Counting the levels of BHe⁶⁺ under −1.125 at R = 2

An electron in ℝ³ has H = −½Δ − 5/r_A − 2/r_B in atomic units, with A and B fixed 2 apart. How many states, not counting spin, lie below E = −1.125?

Intervals for energies are rounded outwards (lower ends down, upper ends up). The percentage comes from the printed numbers.

The united atom, of charge 7, has n < 14/3 there, or 1 + 4 + 9 + 16 = 30 states. The classical phase space holds 31.5. None of this is a proof.

With ξ = (r_A+r_B)/2, η = (r_B−r_A)/2 and axial angular momentum ±m, 2r_Ar_B(H + 1.125) splits into
X = −∂(ξ²−1)∂ + m²/(ξ²−1) + 2.25(ξ²−1) − 14ξ and Y = −∂(1−η²)∂ + m²/(1−η²) + 2.25(1−η²) − 6η.
Its positive prefactor keeps the number of negative directions, so each pair of eigenvalues with αᵢ + βⱼ < 0 is one level under −1.125, whose united-atom name has l = j+m and n = i+l+1. On Laguerre and Legendre series X and Y are diagonal plus squares. Dropping all squares gives αᵢ ≥ 3(2i+m+1) − m²/4 − 280/9 and βⱼ ≥ l(l+1) − 6. Keeping the squares among the first N and L coefficients raises these floors, and setting the other coefficients to zero gives ceilings. That brackets the number of levels at each m:
N | L | m=0 | m=1 | m=2 | m=3 | m≥4 | states | time
0 | 0 | 0–25 | 0–17 | 0–9 | 0–5 | 0–2 | 0–91 | 1 ms
2 | 3 | 6–21 | 5–13 | 3–5 | 1 | 0 | 24–59 | 9 ms
3 | 5 | 9–17 | 6–7 | 3 | 1 | 0 | 29–39 | 10 ms
4 | 7 | 11–13 | 6 | 3 | 1 | 0 | 31–33 | 10 ms
5 | 9 | 11–12 | 6 | 3 | 1 | 0 | 31–32 | 20 ms
6 | 12 | 11 | 6 | 3 | 1 | 0 | 31 | 20 ms

Here are the eigenvalues, each certified to a unit in its last place, and the last β with which each α has a negative sum. All of them grow with m, so the first empty m ends the list.
m = 0: α = −19.76, −13.61, −7.36, 1.47, 12.40, …; β = −2.16, 4.16, 7.92, 13.49, 21.34, …. −19.76 pairs up to 13.49 (1sσ to 4fσ); −13.61 pairs up to 13.49 (2sσ to 5fσ); −7.36 pairs up to 4.16 (3sσ, 4pσ); 1.47 pairs up to −2.16 (4sσ).
m = 1: α = −19.5, −12.0, −3.8, 6.3, …; β = 2.0, 7.7, 13.5, 21.4, …. −19.5 pairs up to 13.5 (2pπ to 4fπ); −12.0 pairs up to 7.7 (3pπ, 4dπ); −3.8 pairs up to 2.0 (4pπ).
m = 2: α = −18.8, −10.1, −0.5, …; β = 7.0, 13.5, 21.4, …. −18.8 pairs up to 13.5 (3dδ, 4fδ); −10.1 pairs up to 7.0 (4dδ).
m = 3: α = −17.8, −8.0, …; β = 13.5, 21.6, …. −17.8 pairs up to 13.5 (4fφ).
m = 4: α = −16.7, …; β = 21.7, …. No sum is negative.
That makes exactly 11 + 2×(6 + 3 + 1) = 31 states.

Compared with the united atom, 5fσ has sunk below −1.125. As 31 > 30, merging the nuclei, which does bound the ground state from below, fails for excited ones. The last level in is 5fσ, in [−1.137, −1.136], and the first out is 5dσ, in [−1.089, −1.088]. Phase space was 1.6% too high.

At R = 4, X's last terms become 9(ξ²−1) − 28ξ, and Y's 9(1−η²) − 12η.
m = 0: α = −27.6, −19.6, −7.5, 7.6, …; β = −5.1, 7.1, 13.5, 17.8, 25.4, 35.1, …. −27.6 pairs up to 25.4 (1sσ to 5gσ); −19.6 pairs up to 17.8 (2sσ to 5fσ); −7.5 pairs up to 7.1 (3sσ, 4pσ).
m = 1: α = −25.38, −14.62, −0.80, …; β = 2.00, 12.19, 18.24, 25.52, …. −25.38 pairs up to 18.24 (2pπ to 4fπ); −14.62 pairs up to 12.19 (3pπ, 4dπ).
m = 2: α = −22.6, −9.7, 5.7, …; β = 9.4, 18.3, 25.9, …. −22.6 pairs up to 18.3 (3dδ, 4fδ); −9.7 pairs up to 9.4 (4dδ).
m = 3: α = −19.4, −4.8, …; β = 17.4, 26.4, …. −19.4 pairs up to 17.4 (4fφ).
m = 4: α = −15.9, …; β = 26.5, …. No sum is negative.
That makes exactly 11 + 2×(5 + 3 + 1) = 29 states. From R = 2, the list gains 5gσ but loses 4pπ and 4sσ.

At R = 8, X's last terms become 36(ξ²−1) − 56ξ, and Y's 36(1−η²) − 24η.
m = 0: α = −48.4, −29.5, −6.0, 21.0, …; β = −11.0, 13.0, 32.0, 32.7, 43.3, 50.9, …. −48.4 pairs up to 43.3 (1sσ to 5gσ); −29.5 pairs up to 13.0 (2sσ, 3pσ); −6.0 pairs up to −11.0 (3sσ).
m = 1: α = −40.3, −18.8, 6.6, …; β = 2.0, 24.0, 38.8, 41.9, …. −40.3 pairs up to 38.8 (2pπ to 4fπ); −18.8 pairs up to 2.0 (3pπ).
m = 2: α = −31.8, −8.1, …; β = 15.2, 34.9, …. −31.8 pairs up to 15.2 (3dδ).
m = 3: α = −23.1, …; β = 28.5, …. No sum is negative.
That makes exactly 8 + 2×(4 + 1) = 18 states. From R = 2, the list gains 5gσ but loses 4fφ, 4fδ, 4dδ, 4dπ, 4dσ, 4pπ, 4pσ, 4sσ and 5fσ.